Replacing the long-range repulsion in a C₁₀H₁₀ hydrocarbon with one square by a short-range lower bound

The molecule is C₁₀H₁₀, with the SMILES C=CC=C1C(=C)C(=C)C1=C. Its 10 carbons, numbered in that order, have one π orbital each, and the 10 bonds are 1–2–3–4–5–6, 7–8, 9–10, 4–9, 5–7 and 7–9. The Hamiltonian is H = −Σ tᵢⱼhᵢⱼ + U Σ nᵢ↑nᵢ↓ + Σ Vᵢⱼ(nᵢ − 1)(nⱼ − 1), where hᵢⱼ = Σσ (c†ᵢσ cⱼσ + h.c.) hops along a bond. The hopping tᵢⱼ is 2.2 eV on 2–3, 4–5, 4–9, 5–7 and 7–9, and 2.6 eV on the other bonds, with U = 11.26 eV. The geometry is idealized as flat, with bonds of 1.4 Å, regular rings, radial bonds from the rings and 120° angles in the chains; 1–2–3–4 and 2–3–4–9 are trans. The last sum has each pair of atoms once. At r Å apart, Vᵢⱼ is Ohno's form U/√(1 + (Ur/14.4)²) rounded to 0.01 eV, which at the shortest distances gives 7.59 eV at 1.40 Å, 6.11 eV at 1.98 Å and 5.25 eV at 2.425 Å.

E₀ is the lowest energy of this finite Pariser–Parr–Pople model with 10 π electrons. How much of the repulsion can a short-range model keep, while staying below it as an operator?

Bounds are rounded outwards (lower ones down, upper ones up), and the uniform repulsion W is rounded down. Errors come from the printed numbers.

Up to one-body terms the repulsion is ½Σᵢⱼ Vᵢⱼnᵢnⱼ, with Vᵢᵢ = U. Some of its rows are:
atom 1: 11.26, 7.59, 5.25, 3.67, 3.08, 2.99, 2.50, 2.03, 2.79, 2.44
atom 2: 7.59, 11.26, 7.59, 5.25, 4.30, 4.06, 3.24, 2.50, 3.60, 2.93
atom 3: 5.25, 7.59, 11.26, 7.59, 4.99, 3.98, 3.98, 2.91, 4.99, 3.98
atom 4: 3.67, 5.25, 7.59, 11.26, 7.59, 4.99, 6.11, 3.98, 7.59, 4.99
atom 5: 3.08, 4.30, 4.99, 7.59, 11.26, 7.59, 7.59, 4.99, 6.11, 3.98
atom 6: 2.99, 4.06, 3.98, 4.99, 7.59, 11.26, 4.99, 3.98, 3.98, 2.91
atom 7: 2.50, 3.24, 3.98, 6.11, 7.59, 4.99, 11.26, 7.59, 7.59, 4.99
atom 8: 2.03, 2.50, 2.91, 3.98, 4.99, 3.98, 7.59, 11.26, 4.99, 3.98

Put xᵢ = nᵢ − 1, so that Σxᵢ = 0; all eigenvalues below are on such neutral vectors. If V − W is positive semidefinite on them, dropping ½x·(V − W)x can only lower the energy. This is Onsager's argument, and it leaves the repulsion W and a one-body potential. The simpler model's ground state, tried in the full H, also gives an upper bound. A uniform on-site W can be as large as V's least eigenvalue, 1.621 eV, whose charge pattern is (0.02, −0.08, 0.23, −0.48, 0.46, −0.15, −0.45, 0.16, 0.46, −0.16). With W = 1.62 eV, the dropped term's mean in H's numerical ground state is spread over V's eigenvectors as follows.

eigenvalue v | ⟨x²⟩ along it | ½(v − 1.62)⟨x²⟩
1.621 | 0.6767 | 0.0003
2.453 | 0.6486 | 0.270
2.801 | 0.6418 | 0.379
3.205 | 0.5619 | 0.445
4.859 | 0.4802 | 0.778
6.681 | 0.2432 | 0.615
8.985 | 0.1636 | 0.602
10.701 | 0.0889 | 0.404
16.768 | 0.0621 | 0.470

A small semidefinite program then chooses, for each of three ranges, a W that is positive semidefinite on neutral vectors and makes that mean nearly least, and V − W ⪰ 0 is checked exactly after rounding. The table has each entry where some W isn't 0.

atom or pair | V | W on-site | W up to one bond | W up to two bonds
1 | 11.26 | 5.44 | 5.47 | 8.61
2 | 11.26 | 0.99 | 3.47 | 7.27
3 | 11.26 | 2.59 | 4.78 | 6.78
4 | 11.26 | 1.68 | 2.53 | 5.14
5 | 11.26 | 0.02 | 3.79 | 4.94
6 | 11.26 | 5.16 | 6.43 | 5.57
7 | 11.26 | 0.95 | 3.89 | 5.57
8 | 11.26 | 4.48 | 6.19 | 6.81
9 | 11.26 | 0.43 | 3.56 | 5.23
10 | 11.26 | 4.52 | 5.88 | 5.64
1–2 | 7.59 | 0 | 1.00 | 4.48
2–3 | 7.59 | 0 | 1.14 | 3.69
3–4 | 7.59 | 0 | 1.20 | 2.31
4–5 | 7.59 | 0 | 0.49 | 1.94
4–9 | 7.59 | 0 | 0.52 | 2.02
5–6 | 7.59 | 0 | 2.07 | 1.78
5–7 | 7.59 | 0 | 0.88 | 2.22
7–8 | 7.59 | 0 | 1.74 | 2.66
7–9 | 7.59 | 0 | 0.86 | 2.16
9–10 | 7.59 | 0 | 1.63 | 1.94
1–3 | 5.25 | 0 | 0 | 2.43
2–4 | 5.25 | 0 | 0 | 0.53
3–5 | 4.99 | 0 | 0 | 0.29
3–9 | 4.99 | 0 | 0 | 0.32
4–6 | 4.99 | 0 | 0 | 0.04
4–7 | 6.11 | 0 | 0 | 1.10
4–10 | 4.99 | 0 | 0 | 0.11
5–8 | 4.99 | 0 | 0 | 0.52
5–9 | 6.11 | 0 | 0 | 1.07
6–7 | 4.99 | 0 | 0 | 0.36
7–10 | 4.99 | 0 | 0 | 0.11
8–9 | 4.99 | 0 | 0 | 0.59

Each interacting model's energy is certified by Barta's inequality in Lieb's cone of spin-reflection-positive states, in about 0.1 s. The best determinant found, which breaks spin symmetry with |n↑ − n↓| up to 0.09, gives −20.083 eV, which is 1.634 eV above the last row's upper bound. Errors are measured from that bound, as shares of this correlation energy.

W | largest eigenvalue of V − W | dropped term's mean in H's state | Σ⟨nᵢ↑nᵢ↓⟩ in the simpler model | E₀ ≥ | E₀ ≤ | lower bound's error
none (Hartree) | 16.77 | 6.854 | 2.50 | −30.212 | −19.842 | 520%
uniform on-site | 15.15 | 3.963 | 2.20 | −26.404 | −20.805 | 287%
on-site | 14.26 | 2.399 | 1.98 | −24.534 | −21.177 | 172%
up to one bond | 10.49 | 1.206 | 1.89 | −23.042 | −21.575 | 81%
up to two bonds | 4.54 | 0.451 | 1.82 | −22.195 | −21.689 | 29%
all of V | 0.00 | 0.000 | 1.78 | −21.718 | −21.717 | –

Cutting V off in the fluctuations x, while keeping the one-body potential, isn't safe. Taking U alone or U and the bonds' Vᵢⱼ as W leaves least eigenvalues of −9.64 and −9.81 eV in V − W, and gives energies of about −12.629 and −28.560 eV, the first of which is above E₀.